Freezing one spin at a time: a lower bound for a C₁₂H₁₂ dianion with one hexagon in the Hubbard model

The neutral parent is C₁₂H₁₂, with the SMILES [CH2]C=CC([CH2])=Cc1ccccc1. Its 12 carbons, numbered in that order, have one π orbital each, and the 12 bonds are 1–2–3–4–5, 6–7–…–12, 4–6 and 7–12. The Hamiltonian is H = −t Σ hᵢⱼ + U Σ nᵢ↑nᵢ↓, where hᵢⱼ = Σσ (c†ᵢσ cⱼσ + h.c.) hops along a bond. Here t = 1 and U = 4, so energies are in units of t.

We bound E₀, the lowest energy of this finite lattice model with 14 π electrons, from below using only 12×12 matrices.

Bounds are rounded outwards (lower ones down, upper ones up), unless marked “about”. Gaps and percentages come from the printed numbers.

The Hückel levels are ±2.191, ±1.856, ±1.324, ±1 (twice) and 0 (twice), so 14 free electrons close a shell below a gap of 1.000. Minimizing the one-body part and the interaction separately gives about −6.74. From above, the best determinant found, which breaks spin symmetry with |n↑ − n↓| up to 0.82, gives 0.821 and a Lanczos vector of spin 0 over 627,264 determinants gives E₀ ≤ −0.953, a correlation energy of 1.774.

Every multiplet has a state with seven electrons of each spin. Write H = H↑ + H↓, where H↑ has the up spins' one-body terms and half of the interaction. The down electrons don't move in H↑ (a Falicov–Kimball model), so its minimum is found by freezing them on seven atoms, raising those by 2, and filling the lowest seven levels. H↓ has the same minimum. There are 792 patterns, in 484 symmetry classes, and all were bounded in interval arithmetic in 0.04 s. These are the lowest eight and the highest two. A bond is cut if just one of its ends holds a frozen electron.

frozen on | equivalent patterns | bonds cut | moving electrons there | energy ≥
{2, 4, 7, 8, 9, 10, 11} | 2 | 8 | 2.67 | −1.2325
{2, 4, 7, 8, 9, 11, 12} | 1 | 8 | 2.67 | −1.2197
{2, 4, 7, 8, 9, 10, 12} | 2 | 8 | 2.67 | −1.1897
{2, 3, 4, 7, 9, 10, 11} | 1 | 8 | 2.65 | −1.1587
{2, 3, 4, 7, 8, 9, 11} | 2 | 8 | 2.66 | −1.1387
{2, 4, 8, 9, 10, 11, 12} | 1 | 7 | 2.69 | −1.1251
{2, 4, 6, 7, 9, 10, 11} | 1 | 8 | 2.66 | −1.1201
{2, 4, 6, 7, 8, 9, 11} | 2 | 8 | 2.67 | −1.1062
{1, 2, 3, 4, 5, 9, 10} | 2 | 3 | 2.83 | −0.0508
{1, 3, 5, 6, 8, 10, 12} | 1 | 12 | 3.05 | −0.0047

With {2, 4, 7, 8, 9, 10, 11} frozen, the filled levels are −1.278, −0.914, −0.536, −0.138, 0, 0.498 and 1.135, and the next is 2.462. Before rounding, the filled levels add up to the table's first energy, so E₀ ≥ 2×(−1.2325) = −2.4650. That closes 74% of the distance from −6.74 to the upper bound and leaves 85% of the correlation energy.

Nothing yet makes the frozen and the moving electrons share one density, as the two spins do at Sᶻ = 0 in any multiplet. Adding Σ wᵢ(nᵢ↑ − nᵢ↓) to H↑ and subtracting it from H↓ leaves H unchanged, and keeps the halves mirror images. A moving electron now pays wᵢ and a frozen one −wᵢ. The table gives mean densities per spin and atom for the pattern above, each rounded on its own, and tuned values of w, with w₁ = 0.

equivalent atoms | frozen | moving | trial state | w
1 | 0 | 0.89 | 0.60 | 0
2 | 1 | 0.20 | 0.59 | −0.12
3 | 0 | 0.85 | 0.66 | −0.06
4 | 1 | 0.24 | 0.59 | −0.2
5 | 0 | 0.91 | 0.60 | 0.03
6 | 0 | 0.87 | 0.61 | −0.01
7 | 1 | 0.37 | 0.57 | −0.17
8, 12 | 1/2 | 0.68 | 0.56 | −0.1
9, 11 | 1 | 0.41 | 0.54 | −0.14
10 | 1 | 0.52 | 0.57 | −0.13

lowest patterns now | bonds cut | filled levels' sum ≥ | Σw over the pattern | energy ≥
{1, 2, 4, 5, 6, 8, 11} | 7 | −1.3000 | −0.54 | −0.7600
{3, 6, 8, 9, 10, 11, 12} | 6 | −1.4378 | −0.68 | −0.7578
{1, 2, 5, 6, 7, 8, 11} | 7 | −1.2662 | −0.51 | −0.7562
{3, 6, 7, 8, 9, 10, 12} | 5 | −1.4651 | −0.71 | −0.7551
{2, 3, 5, 6, 7, 8, 11} | 8 | −1.3249 | −0.57 | −0.7549
{2, 5, 7, 8, 9, 11, 12} | 6 | −1.4918 | −0.74 | −0.7518

So E₀ ≥ 2×(−0.7600) = −1.5200, and the gap shrinks by 63%, to 32% of the correlation energy. For other U and electron numbers N the same steps give:

U | N | a lowest pattern at w = 0 | bonds cut | E₀ ≥ | with tuned w | E₀ ≤ (determinant)
−4 | 14 | {1, 3, 5, 6, 8, 10, 12} | 12 | −36.010 | −35.426 | −33.591
0.5 | 14 | {2, 4, 7, 8, 9, 10, 11} | 8 | −12.983 | −12.729 | −12.653
2 | 14 | {2, 4, 7, 8, 9, 10, 11} | 8 | −8.140 | −7.328 | −6.429
8 | 14 | {2, 4, 7, 8, 9, 10, 11} | 8 | 7.361 | 8.043 | 11.028
16 | 14 | {2, 3, 4, 6, 7, 8, 12} | 4 | 24.557 | 24.956 | 27.808
4 | 12 | {1, 3, 4, 7, 9, 11} | 11 | −7.713 | −7.713 | −5.591
4 | 16 | {3, 4, 7, 8, 9, 10, 11, 12} | 4 | 4.768 | 5.725 | 7.804